NH₂⁸⁺ as an isosceles triangle with an apex of 150°: a lower bound from the local energy of a combination of Slater functions

An electron moves around these fixed nuclei, with positions (x, y, z) in bohr:
  1: charge 7 at (0, 0, 0)
  2: charge 1 at (0.062, 0.232, 0)
  3: charge 1 at (0.062, −0.232, 0)
E is the ground-state energy. In atomic units, without the constant repulsion between the nuclei, H = −∇²/2 + V, where V is the sum over the nuclei of −(charge)/(distance from the nucleus). Write Δ for ∇².
A variational calculation with many Gaussians gives E ≈ −32.180 (computed). The task is to prove a lower bound without a basis set.

Terms that are alike share a coefficient, and are written as sums:
  Σ is over all the nuclei
  Σ_A is over nucleus 1
  Σ_B is over nuclei 2 and 3
  Σ_K is over the pairs (1, 2) and (1, 3), 0.24 apart
  Σ_L is over the pair (2, 3), 0.46 apart
  Σ_T is over the triple (1, 2, 3)
Inside a sum, a, b and d are the electron's distances from the first, second and third nucleus. So |∇a| = 1 and Δa = 2/a, and c = ∇a·∇b is the cosine of the angle between the directions to the two nuclei. Also r² = x² + y² + z².

For a positive function P, which may have cusps but no kink across a surface, the local energy of φ = P is
  W = Hφ/φ = V − ΔP/(2P).
For any state ψ, integration by parts gives ⟨ψ|H − W|ψ⟩ = ∫|∇ψ − ψ∇φ/φ|²/2 ≥ 0, so E ≥ inf W (Barta's inequality). If P is a linear combination of fixed functions, W ≥ a given bound is one linear constraint on the coefficients for each point, so the best bound comes from linear programs, and needs no integrals. Only a few constraints are active. Adding a multiple of f to P changes W at the rate ((V − W)f − Δf/2)/P. The sum of these rates, weighted by the active constraints' Lagrange multipliers, is the rate at which the best bound starts to change, so it gives the coefficient's sign. The exception is an f that outgrows P far away, as a negative coefficient would then make P negative. Limits are for ε → 0⁺. Where W diverges, the constraint is that its leading coefficient is not negative, and the rates are those of that coefficient. The rates use the printed coefficients. Multipliers and optimized values are only computed. The multipliers add up to 1, apart from those where W diverges, and negligible ones are left out. “Proved” means that P > 0 and W ≥ the bound were verified for all configurations by interval arithmetic on boxes, with 1/r as a coordinate far away, and with each pole bounded through its coefficient. Proved bounds are rounded down, and the gaps and their percentages come from the bounds and E as printed.

Far away, W tends to −k²/2 if P falls off as exp(−kr), so the bound can only approach E if k ≤ √(−2E) ≈ 8.02. Start with equal orbitals on all the nuclei, P = Σ(exp(−7.2a)). At a nucleus, W has a pole with coefficient 7.2/P minus the charge. For one nucleus of each kind:
  nucleus 1: P ≈ 1.355, coefficient −1.686
  nucleus 2: P ≈ 1.213, coefficient 4.936
A negative pole leaves W unbounded below, so this gives no bound.

Each new term comes from a scan of simple ones, with exponents and constants sized from the variational calculation. Every candidate in turn is added, with all the coefficients roughly optimized, and is set aside if that fails or makes them very large. One of the rest is picked by how close its bound comes to the computed E, with a penalty for a long formula. The other candidates shown are sampled afterwards, favouring those that gain, but leaving out any that beat it or nearly tie. Pairs of the candidates shown are tried too, though some may be skipped. A pair is kept only if it looks clearly better than those tried that include the term picked and have no tiny coefficient. The search also tries dropping a term that it added earlier. These tries are reported only when they are adopted.

Round 1. About 80 candidates are tried for a term βf, including these:
  f = Σ_T((a + b + d) exp(−2.4a − 2.4b − 2.4d)). It outgrows P far away, so β ≥ 0.
  f = Σ_B(exp(−7.2a)), Δf = Σ_B((51.84 − 14.4/a) exp(−7.2a)).
  f = Σ_K(b² exp(−7.2a)), Δf = Σ_K((6 − 14.4b²/a + 51.84b² − 28.8bc) exp(−7.2a)). It outgrows P far away, so β ≥ 0.
  f = Σ_K(exp(−7.2a − 3.6b)), Δf = Σ_K((−14.4/a − 7.2/b + 12.96(5 + 4c)) exp(−7.2a − 3.6b)).
  f = Σ_K((b² − a²) exp(−10b)), Δf = Σ_K((20a²/b − 60b − 100a² + 40ac + 100b²) exp(−10b)).
With all the coefficients optimized again:
  f | best β | bound
  Σ_T((a + b + d) exp(−2.4a − 2.4b − 2.4d)) | no bound
  Σ_B(exp(−7.2a)) | −0.93 | −36
  Σ_K(b² exp(−7.2a)) | 160 | −92
  Σ_K(exp(−7.2a − 3.6b)) | 14 | −46
  Σ_K((b² − a²) exp(−10b)) | −31 | −94
Keep Σ_B(exp(−7.2a)), so that P = Σ(exp(−7.2a)) + β Σ_B(exp(−7.2a)).
With β = −0.93, E ≥ −36 is proved, which leaves a gap of 3.8 to the computed E.
At the optimum, the active constraint is:
  (1) (0.04, 0.12, 0), 0.11 from nucleus 2: multiplier 1

Round 2. About 80 candidates are tried for a term γf, including these:
  f = Σ_T((a + b + d) exp(−2.4a − 2.4b − 2.4d)). It outgrows P far away, so γ ≥ 0.
  f = Σ_K(exp(−7.2a − 3.6b)).
  f = Σ_K(exp(−5a − 5b)), Δf = Σ_K((−10/a − 10/b + 50 + 50c) exp(−5a − 5b)).
  f = Σ_K((a − b)² exp(−3.6a − 3.6b)), Δf = Σ_K((4(a − b)/a − 7.2(a − b)²/a − 4(a − b)/b − 7.2(a − b)²/b + 4(1 − c) + 25.92(1 + c)(a − b)²) exp(−3.6a − 3.6b)).
With all the coefficients optimized again:
  f | rate at (1) | best γ | bound
  Σ_T((a + b + d) exp(−2.4a − 2.4b − 2.4d)) | −5.2 | no gain (meaning under about 1% of what is left to gain)
  Σ_K(exp(−7.2a − 3.6b)) | 26 | 0.17 | −33.4
  Σ_K(exp(−5a − 5b)) | 30 | 0.15 | −33.0
  Σ_K((a − b)² exp(−3.6a − 3.6b)) | −3.3 | −0.24 | −35.3
Keep Σ_K(exp(−5a − 5b)), so that P = Σ(exp(−7.2a)) + β Σ_B(exp(−7.2a)) + γ Σ_K(exp(−5a − 5b)).
With γ = 0.15 and β = −0.9937, E ≥ −33.04 is proved, which leaves a gap of 0.86.
At the optimum, the active constraints are:
  (1) (0.13, 0, 0), 0.13 from nucleus 1: multiplier 0.92
  (2) (0.11, 0.31, 0), 0.092 from nucleus 2: multiplier 0.08
  (3) (ε, 0, 0), on nucleus 1: the coefficient of 1/ε in W, multiplier 0.11

Round 3. So far k = 7.2. Try other values in P = Σ(exp(−ka)) + β Σ_B(exp(−ka)) + γ Σ_K(exp(−5a − 5b)), optimizing the coefficients for each:
  k = 5.7: no bound
  k = 6.4: −269.64
  k = 6.9: −59.89
  k = 7.2: −33.03
  k = 7.5: −33.56
  k = 8: −35.19
So k stays at 7.2.

Round 4. About 80 candidates are tried for a term δf, including these:
  f = x exp(−10√(0.03 + r²)), Δf = (100r²x/(0.03 + r²) + 10r²x/((0.03 + r²)√(0.03 + r²)) − 50x/√(0.03 + r²)) exp(−10√(0.03 + r²)).
  f = Σ_L((a² − b²) exp(−20a) + (b² − a²) exp(−20b)), Δf = Σ_L((−120a + 40b²/a + 400a² − 400b² + 80bc) exp(−20a) + (40a²/b − 120b − 400a² + 80ac + 400b²) exp(−20b)).
  f = z² exp(−10√(0.1 + r²)), Δf = (2 + 100r²z²/(0.1 + r²) + 10r²z²/((0.1 + r²)√(0.1 + r²)) − 70z²/√(0.1 + r²)) exp(−10√(0.1 + r²)).
  f = Σ_L((a² − b²) exp(−10a) + (b² − a²) exp(−10b)), Δf = Σ_L((−60a + 20b²/a + 100a² − 100b² + 40bc) exp(−10a) + (20a²/b − 60b − 100a² + 40ac + 100b²) exp(−10b)).
With all the coefficients optimized again:
  f | best δ | bound
  x exp(−10√(0.03 + r²)) | 0.21 | −32.75
  Σ_L((a² − b²) exp(−20a) + (b² − a²) exp(−20b)) | no gain
  z² exp(−10√(0.1 + r²)) | −3.4 | −32.80
  Σ_L((a² − b²) exp(−10a) + (b² − a²) exp(−10b)) | −0.015 | −33.01
Keep x exp(−10√(0.03 + r²)), so that P = Σ(exp(−7.2a)) + β Σ_B(exp(−7.2a)) + γ Σ_K(exp(−5a − 5b)) + δx exp(−10√(0.03 + r²)).
With δ = 0.2, γ = 0.12 and β = −0.9896, E ≥ −32.77 is proved, which leaves a gap of 0.59.
At the optimum, the active constraints are:
  (1) (0.03, 0, 0.08), 0.085 from nucleus 1: multiplier 0.48
  (2) (−0.09, 0, 0), 0.090 from nucleus 1: multiplier 0.28
  (3) (0.15, 0.2, 0), 0.094 from nucleus 2: multiplier 0.18
  (4) (−0.05, 0.22, 0), 0.11 from nucleus 2: multiplier 0.06

Round 5. About 70 candidates are tried for a term ηf, including these:
  f = Σ_L(exp(−10a − 10b)), Δf = Σ_L((−20/a − 20/b + 200 + 200c) exp(−10a − 10b)).
  f = Σ_B(a² exp(−10a)), Δf = Σ_B((6 − 60a + 100a²) exp(−10a)).
  f = Σ_A(a exp(−20a)), Δf = Σ_A((2/a − 80 + 400a) exp(−20a)).
  f = Σ_K(exp(−7.2a − 3.6b)).
  f = z² exp(−10√(0.1 + r²)).
  f = Σ_K(a exp(−7.2b)), Δf = Σ_K((2/a − 14.4a/b + 51.84a − 14.4c) exp(−7.2b)). It outgrows P far away, so η ≥ 0.
  f = Σ_T(exp(−2.4a − 2.4b − 2.4d)).
With all the coefficients optimized again:
  f | rates at (1), (2), (3), (4) | weighted sum | best η | bound
  Σ_L(exp(−10a − 10b)) | −0.0082, −0.28, 0.87, −0.17 | 0.064 | no gain
  Σ_B(a² exp(−10a)) | −0.61, −0.57, −1.5, −0.61 | −0.76 | −0.24 | −32.65
  Σ_A(a exp(−20a)) | 1.9, 1.8, −0.55, −0.56 | 1.3 | 0.025 | −32.72
  Σ_K(exp(−7.2a − 3.6b)) | 1.9, −4.0, 6.8, 6.5 | 1.4 | 0.015 | −32.74
  z² exp(−10√(0.1 + r²)) | −0.046, −0.066, −0.090, −0.090 | −0.062 | −3.1 | −32.64
  Σ_K(a exp(−7.2b)) | −8.3, −5.7, 22, 5.4 | −1.3 | no gain
  Σ_T(exp(−2.4a − 2.4b − 2.4d)) | −7.2, −7.9, 14, 7.6 | −2.7 | −0.021 | −32.73
Keep z² exp(−10√(0.1 + r²)), so that P = Σ(exp(−7.2a)) + β Σ_B(exp(−7.2a)) + γ Σ_K(exp(−5a − 5b)) + δx exp(−10√(0.03 + r²)) + ηz² exp(−10√(0.1 + r²)).
With η = −3, δ = 0.2, γ = 0.12 and β = −0.9896, E ≥ −32.65 is proved, which leaves a gap of 0.47.

In all, P = Σ(exp(−7.2a)) − 0.9896 Σ_B(exp(−7.2a)) + 0.12 Σ_K(exp(−5a − 5b)) + 0.2x exp(−10√(0.03 + r²)) − 3z² exp(−10√(0.1 + r²))
gives E ≥ −32.65. The gap is 1.5% of the binding energy, −E.